Replacing the long-range repulsion in an 11-dot piece of the triangular lattice by a short-range lower bound

The dots, with one orbital each, lie on a triangular grid:

 1   2   3
       4   5   6   7
             8       9
              10  11

The 14 nearest-neighbour bonds are 1–2–…–7, 10–11, 2–4, 3–5, 5–8, 6–8, 7–9, 8–10 and 9–11. The Hamiltonian is H = −t Σ hᵢⱼ + U Σ nᵢ↑nᵢ↓ + Σ Vᵢⱼnᵢnⱼ, where hᵢⱼ = Σσ (c†ᵢσ cⱼσ + h.c.) hops along a bond. Here t = 1 and U = 4, so energies are in units of t. The last sum has each pair of dots once. At r spacings apart, Vᵢⱼ is 1.6/r rounded to 0.01.

E₀ is the lowest energy of this finite extended Hubbard model with four electrons. How much of the repulsion can a short-range model keep, while staying below it as an operator?

Bounds are rounded outwards (lower ones down, upper ones up), and the uniform repulsion W is rounded down. Errors come from the printed numbers.

Up to one-body terms the repulsion is ½Σᵢⱼ Vᵢⱼnᵢnⱼ, with Vᵢᵢ = U. Some of its rows are:
dot 1: 4.00, 1.60, 0.80, 0.92, 0.60, 0.44, 0.35, 0.46, 0.30, 0.37, 0.31
dot 2: 1.60, 4.00, 1.60, 1.60, 0.92, 0.60, 0.44, 0.60, 0.37, 0.44, 0.37
dot 3: 0.80, 1.60, 4.00, 1.60, 1.60, 0.92, 0.60, 0.80, 0.46, 0.53, 0.44
dot 4: 0.92, 1.60, 1.60, 4.00, 1.60, 0.80, 0.53, 0.92, 0.44, 0.60, 0.46
dot 5: 0.60, 0.92, 1.60, 1.60, 4.00, 1.60, 0.80, 1.60, 0.60, 0.80, 0.60
dot 6: 0.44, 0.60, 0.92, 0.80, 1.60, 4.00, 1.60, 1.60, 0.92, 0.92, 0.80

Put xᵢ = nᵢ − ρᵢ, with ρ = (0.26, 0.52, 0.43, 0.43, 0.36, 0.29, 0.31, 0.29, 0.4, 0.31, 0.4) rounded from the density of H's numerical ground state and adjusted so that Σxᵢ = 0; all eigenvalues below are on such neutral vectors. If V − W is positive semidefinite on them, dropping ½x·(V − W)x can only lower the energy. This is Onsager's argument, and it leaves the repulsion W and a one-body potential. The simpler model's ground state, tried in the full H, also gives an upper bound. A uniform on-site W can be as large as V's least eigenvalue, 1.818, whose charge pattern is (0.16, −0.43, 0.35, 0.31, −0.62, 0.24, −0.16, 0.25, 0.03, −0.17, 0.04). With W = 1.81, the dropped term's mean in H's numerical ground state is spread over V's eigenvectors as follows.

eigenvalue v | ⟨x²⟩ along it | ½(v − 1.81)⟨x²⟩
1.818 | 0.3760 | 0.002
1.837 | 0.3305 | 0.004
2.141 | 0.3612 | 0.060
2.247 | 0.3496 | 0.076
2.415 | 0.3623 | 0.110
2.485 | 0.3343 | 0.113
3.331 | 0.2443 | 0.186
3.889 | 0.2034 | 0.211
4.484 | 0.1802 | 0.241
6.461 | 0.0621 | 0.144

A small semidefinite program then chooses, for each of three ranges, a W that is positive semidefinite on neutral vectors and makes that mean nearly least, and V − W ⪰ 0 is checked exactly after rounding. The longest-ranged W is not shown. The table has each entry where some W isn't 0.

dot or pair | V | W on-site | W up to one bond
1 | 4.00 | 2.96 | 3.32
2 | 4.00 | 1.35 | 3.07
3 | 4.00 | 2.22 | 2.66
4 | 4.00 | 2.35 | 2.44
5 | 4.00 | 1.62 | 2.50
6 | 4.00 | 1.65 | 2.72
7 | 4.00 | 1.89 | 3.03
8 | 4.00 | 1.82 | 2.76
9 | 4.00 | 1.79 | 2.96
10 | 4.00 | 1.71 | 3.01
11 | 4.00 | 1.98 | 2.97
1–2 | 1.60 | 0 | 0.90
2–3 | 1.60 | 0 | 0.56
2–4 | 1.60 | 0 | 0.45
3–4 | 1.60 | 0 | 0.25
3–5 | 1.60 | 0 | 0.39
4–5 | 1.60 | 0 | 0.35
5–6 | 1.60 | 0 | 0.48
5–8 | 1.60 | 0 | 0.50
6–7 | 1.60 | 0 | 0.68
6–8 | 1.60 | 0 | 0.62
7–9 | 1.60 | 0 | 0.77
8–10 | 1.60 | 0 | 0.68
9–11 | 1.60 | 0 | 0.67
10–11 | 1.60 | 0 | 0.76

Each interacting model's energy is certified by Cholesky factorization in every spin sector, in about 1.5 s. The best determinant found, which breaks spin symmetry with |n↑ − n↓| up to 0.31, gives −3.763, which is 0.411 above the last row's upper bound. Errors are measured from that bound, as shares of this correlation energy.

W | largest eigenvalue of V − W | dropped term's mean in H's state | Σ⟨nᵢ↑nᵢ↓⟩ in the simpler model | E₀ ≥ | E₀ ≤ | lower bound's error
none (Hartree) | 6.46 | 3.685 | 0.37 | −8.227 | −3.584 | 986%
uniform on-site | 4.65 | 1.147 | 0.21 | −5.423 | −4.048 | 304%
on-site | 4.54 | 0.986 | 0.22 | −5.267 | −4.039 | 266%
up to one bond | 2.36 | 0.282 | 0.16 | −4.468 | −4.162 | 72%
up to two bonds | 0.86 | 0.088 | 0.16 | −4.265 | −4.172 | 22%
all of V | 0.00 | 0.000 | 0.16 | −4.175 | −4.174 | –

Cutting V off in the fluctuations x, while keeping the one-body potential, isn't safe. Taking U alone or U and the bonds' Vᵢⱼ as W leaves least eigenvalues of −2.18 and −2.26 in V − W, and gives energies of about −2.322 and −3.910, both above E₀.